Finite-size gap criteria for a 4-state chain with a matrix-product ground state

On an infinite chain with the states |0⟩, |1⟩, |2⟩, |3⟩, Ω has amplitudes ⋯A(s₁)A(s₂)⋯, where
A(0) = [[1,0], [−1,1]]
A(1) = [[1,0], [0,1]]
A(2) = [[1,0], [0,0]]
A(3) = [[1,1], [0,0]]
In H = Σhᵢ, each h projects 2 adjacent sites on the kernel of their density matrix in Ω. Bound the bulk gap Δ.

All bounds are rounded outwards (lower ones down, upper ones up). The percentage width comes from the printed bounds, as does the percentage after “at least”, which is rounded down.

The entries of A(s₁)A(s₂) give the 2-site states that occur in Ω:
(1,1): |00⟩ + |01⟩ + |02⟩ + |03⟩ + |10⟩ + |11⟩ + |12⟩ + |13⟩ + |20⟩ + |21⟩ + |22⟩ + |23⟩ + |31⟩ + |32⟩ + |33⟩
(1,2): |03⟩ + |13⟩ + |23⟩ + |30⟩ + |31⟩ + |33⟩
(2,1): −2|00⟩ − |01⟩ − |02⟩ − |03⟩ − |10⟩
(2,2): |00⟩ + |01⟩ − |03⟩ + |10⟩ + |11⟩
They span 4 of 16 dimensions. Products of length 1 span all 2×2 matrices and 2 sites have exactly 4 zero-energy states. So on any longer stretch those differ only by their end indices, and Ω is the infinite chain's only one. The range of h is the orthogonal complement, spanned by these vectors:
|01⟩ − |10⟩
|12⟩ − |20⟩
|12⟩ − |21⟩
|12⟩ − |22⟩
|12⟩ − |32⟩
|13⟩ − |23⟩
|13⟩ − |31⟩
|13⟩ − |33⟩
|12⟩ − |13⟩ + |30⟩
|00⟩ − |01⟩ − |02⟩ + |12⟩
|02⟩ − |03⟩ − |11⟩ + |13⟩
|02⟩ − |10⟩ + |11⟩ − |12⟩

H² is H plus anticommutators, and only those of overlapping terms can be negative. Projectors obey {h₁,h₂} ≥ −c(h₁ + h₂), where c² is the largest eigenvalue x < 1 of h₁h₂. Its distinct blocks with such an x above 0:
On the 64 states connected to |000⟩ h₁ and h₂ have ranks 48 and 48; x = 0.413
So c ≤ 0.643: H² ≥ (1 − 2c)H has coefficient −0.286 and fails.

Finite-size criteria. Let εₘ be the least nonzero level of m consecutive terms. Here ε₄ ≥ 0.1341, so for weights wⱼ the translates of (Σwⱼhⱼ)² sum to at least ε₄(Σwⱼ)²H/4, by Cauchy–Schwarz. That sum counts the products of terms n apart with weight qₙ = Σwⱼwⱼ₊ₙ. Compared with q₁H², it lacks only products of commuting terms, which are ≥ 0, and h² = h bounds its excess.
Knabe's flat weights: w = (1, 1, 1, 1), q = (4, 3, 2, 1), so 3H² + H ≥ (4²/4)·0.1341H, which is empty unless ε₄ > 1/4.
Gosset and Mozgunov's j(m + 1 − j): w = (2, 3, 3, 2), q = (26, 21, 12, 4), so 21H² + 5H ≥ (10²/4)·0.1341H, which is empty unless ε₄ > 1/5.

The transfer map E(X) = ΣA(s)XA(s)ᵀ is [[4,1,1,1], [−1,2,0,0], [−1,0,2,0], [1,−1,−1,2]] on X₁₁,X₁₂,X₂₁,X₂₂. From (x − 2)(x − 4)(x² − 4x + 5) = 0 its top eigenvalue is λ = 4, with left eigenvector L = [[4,1], [1,2]] and right R = [[2,−1], [−1,2]]. The next in modulus is 2.24e^(±0.15πi), so the correlation length is 1.72.

One site has density matrix [[14,10,5,4], [10,10,7,5], [5,7,8,4], [4,5,4,8]]/40. A single mode Σₓe^(ikx)(Oₓ − ⟨O⟩)Ω is orthogonal to Ω, so Δ is at most its energy f/S, where f and S are the Fourier sums over all x of ⟨O₀†HOₓ⟩ and of the connected Cₓ = ⟨O₀†Oₓ⟩. The 9 best distinct bounds from the |s⟩⟨t|, with k the best multiple of π/2 or π/3 for each O:
O | ⟨O⟩ | C₀, C₁, C₂ | f | k | S | Δ ≤
|0⟩⟨0| | 7/20 | 91/400, 1/25, 3/200 | 0.2336 − 0.07017 cos k | 0 | 647/2000 | 0.506
|0⟩⟨1| | 1/4 | 3/16, 1/40, 9/640 | 0.215 − 0.0469 cos k | 0 | 23/80 | 0.585
|0⟩⟨2| | 1/8 | 59/320, 7/320, 3/640 | 197/1097 − 0.0589 cos k | 0 | 71/320 | 0.544
|0⟩⟨3| | 1/10 | 19/100, 7/800, 13/3200 | 0.2314 − 0.05934 cos k | 0 | 27/125 | 0.797
|1⟩⟨3| | 1/8 | 59/320, 11/320, 13/640 | 0.256 − 0.0227 cos k | 0 | 103/320 | 0.725
|2⟩⟨2| | 1/5 | 4/25, 1/100, 1/100 | 0.22046 − 0.057862 cos k | 0 | 28/125 | 0.726
|2⟩⟨3| | 1/10 | 19/100, 3/200, 7/800 | 0.2573 − 0.05843 cos k | 0 | 123/500 | 0.809
|3⟩⟨1| | 1/8 | 15/64, 11/320, 13/640 | 0.26585 − 0.060985 cos k | 0 | 119/320 | 0.551
|3⟩⟨2| | 1/10 | 19/100, 3/200, 7/800 | 0.1988 − 0.1066 cos k | 0 | 123/500 | 0.375
Optimizing a plane wave of one tensor B that replaces the A's on 1, 2, 3, 4 sites (12, 48, 192, 768 parameters, 3 s) gives Δ ≤ 0.0948, 0.0927, 0.0918, 0.0914 at k = 5π/48, π/8, π/8, π/8.

The lower bounds from each length follow, but no length makes a finite-size criterion positive. A semidefinite program also finds a γ for which H² − γH splits into positive m-term pieces and positive distant products, so Δ ≥ γ.
m | largest matrix | εₘ ≥ | unknowns in the program | γ | seconds
2 | 64 | 0.3573 | 78 | 0.00893 | 0.04
3 | 256 | 0.1949 | 1830 | 0.0484 | 3
4 | 1024 | 0.1341 | – | not run | 0.9

So 0.0484 ≤ Δ ≤ 0.0914, a width of 47% of the upper bound. The level ε₄ exceeds Δ by at least 46%.

Multiplying A(3) by t and rebuilding h gives these brackets, from γ on 3 terms and B on 3 sites:
t | correlation length | Δ
1/3 | 2.19 | 0 to 0.0504
1/2 | 2.04 | 0.0138 to 0.0697
1 | 1.72 | 0.0484 to 0.0918
2 | 1.09 | 0.0797 to 0.0942
3 | 0.708 | 0.101 to 0.129